A particle on a trigonal bipyramid with two leads

A particle hops with amplitude −1 along the bonds 1–2, 1–3, 1–4, 1–5, 2–3, 2–4, 2–5, 3–4, 3–5, and along semi-infinite chains: one at site 1 and one at site 5. The graph's sites have energies ε, and the chains' sites 0. Is the bottom of the spectrum, E₀, a bound state below the band edge −2?
  (a) ε = (0, 1, 0, 2, 0)
  (b) ε = (0, 2, 1, 1, 1)
  (c) ε = (1, 2, 1, 0, 2)
  (d) ε = (0, 0, 1, 0, 0)

Bounds are rounded outwards (lower ones down, upper ones up). Percentages come from the rounded numbers as printed.

(a) No hopping is positive, so for any positive ψ, H minus the ratios Hψ/ψ is a sum of squares. The least ratio is therefore a lower bound, even if ψ is not normalizable. Let ψ change by a factor x with each step out along a chain, where the ratio is then −x − 1/x. With x = 1/3 and ψ = (24, 18, 22, 12, 21), Hψ on the graph is
  −18 − 22 − 12 − 21 − 8 = −81, 18 − 24 − 22 − 12 − 21 = −61, −24 − 18 − 12 − 21 = −75, 24 − 24 − 18 − 22 = −40, −24 − 18 − 22 − 7 = −71
The least ratio is −75/22 there and −10/3 outside, so E₀ ≥ −75/22 ≥ −3.4091.

For an upper bound, take x = 1/3 and ψ = (8, 6, 7, 4, 7). A chain at site i has the amplitudes ψᵢx, ψᵢx², …, which add ψᵢ²x²/(1 − x²) to the squared norm and −2ψᵢ²x/(1 − x²) to the energy. Over the chains Σψᵢ² = 113, so ⟨H⟩ = [−2(48 + 56 + 32 + 56 + 42 + 24 + 42 + 28 + 49) + 36 + 32 − 113·(3/4)]/[214 + 113·(1/8)] = −6166/1825 ≤ −3.3786. As that is below −2, the particle binds.

Hence −3.4091 ≤ E₀ ≤ −3.3786, a gap of 2.2% of the trial state's binding energy (3.3786 − 2 = 1.3786). Numerically (uncertified) E₀ ≈ −3.3810, so the lower bound has 92% of the slack.

(b) With x = 2/5 and ψ = (15, 9, 11, 9, 10), Hψ is
  −9 − 11 − 9 − 10 − 6 = −45, 18 − 15 − 11 − 9 − 10 = −27, 11 − 15 − 9 − 9 − 10 = −32, 9 − 15 − 9 − 11 = −26, 10 − 15 − 9 − 11 − 4 = −29
The least ratio is −3 there and −29/10 outside, so E₀ ≥ −3.

For an upper bound, take x = 2/5 and ψ = (8, 5, 6, 5, 5). Over the chains Σψᵢ² = 89, so ⟨H⟩ = [−2(40 + 48 + 40 + 40 + 30 + 25 + 25 + 30 + 30) + 50 + 36 + 25 + 25 − 89·(20/21)]/[175 + 89·(4/21)] ≤ −2.9421. As that is below −2, the particle binds.

Hence −3 ≤ E₀ ≤ −2.9421, a gap of 6.1% of the trial state's binding energy (2.9421 − 2 = 0.9421). Numerically E₀ ≈ −2.9465, so the lower bound has 92% of the slack.

(c) With x = 4/9 and ψ = (24, 18, 22, 24, 15), Hψ is
  24 − 18 − 22 − 24 − 15 − 32/3 = −197/3, 36 − 24 − 22 − 24 − 15 = −49, 22 − 24 − 18 − 24 − 15 = −59, −24 − 18 − 22 = −64, 30 − 24 − 18 − 22 − 20/3 = −122/3
The least ratio is −197/72 there and −97/36 outside, so E₀ ≥ −197/72 ≥ −2.7362.

For an upper bound, take x = 3/7 and ψ = (8, 6, 7, 8, 5). Over the chains Σψᵢ² = 89, so ⟨H⟩ = [−2(48 + 56 + 64 + 40 + 42 + 48 + 30 + 56 + 35) + 64 + 72 + 49 + 50 − 89·(21/20)]/[238 + 89·(9/40)] ≤ −2.6991. As that is below −2, the particle binds.

Hence −2.7362 ≤ E₀ ≤ −2.6991, a gap of 5.3% of the trial state's binding energy (2.6991 − 2 = 0.6991). Numerically E₀ ≈ −2.7008, so the lower bound has 95% of the slack.

(d) With x = 1/3 and ψ = (17, 16, 13, 13, 14), Hψ is
  −16 − 13 − 13 − 14 − 17/3 = −185/3, −17 − 13 − 13 − 14 = −57, 13 − 17 − 16 − 13 − 14 = −47, −17 − 16 − 13 = −46, −17 − 16 − 13 − 14/3 = −152/3
The least ratio is −185/51 there and −10/3 outside, so E₀ ≥ −185/51 ≥ −3.6275.

For an upper bound, take x = 1/3 and ψ = (5, 5, 4, 4, 4). Over the chains Σψᵢ² = 41, so ⟨H⟩ = [−2(25 + 20 + 20 + 20 + 20 + 20 + 20 + 16 + 16) + 16 − 41·(3/4)]/[98 + 41·(1/8)] = −118/33 ≤ −3.5757. As that is below −2, the particle binds.

Hence −3.6275 ≤ E₀ ≤ −3.5757, a gap of 3.3% of the trial state's binding energy (3.5757 − 2 = 1.5757). Numerically E₀ ≈ −3.5822, so the lower bound has 87% of the slack.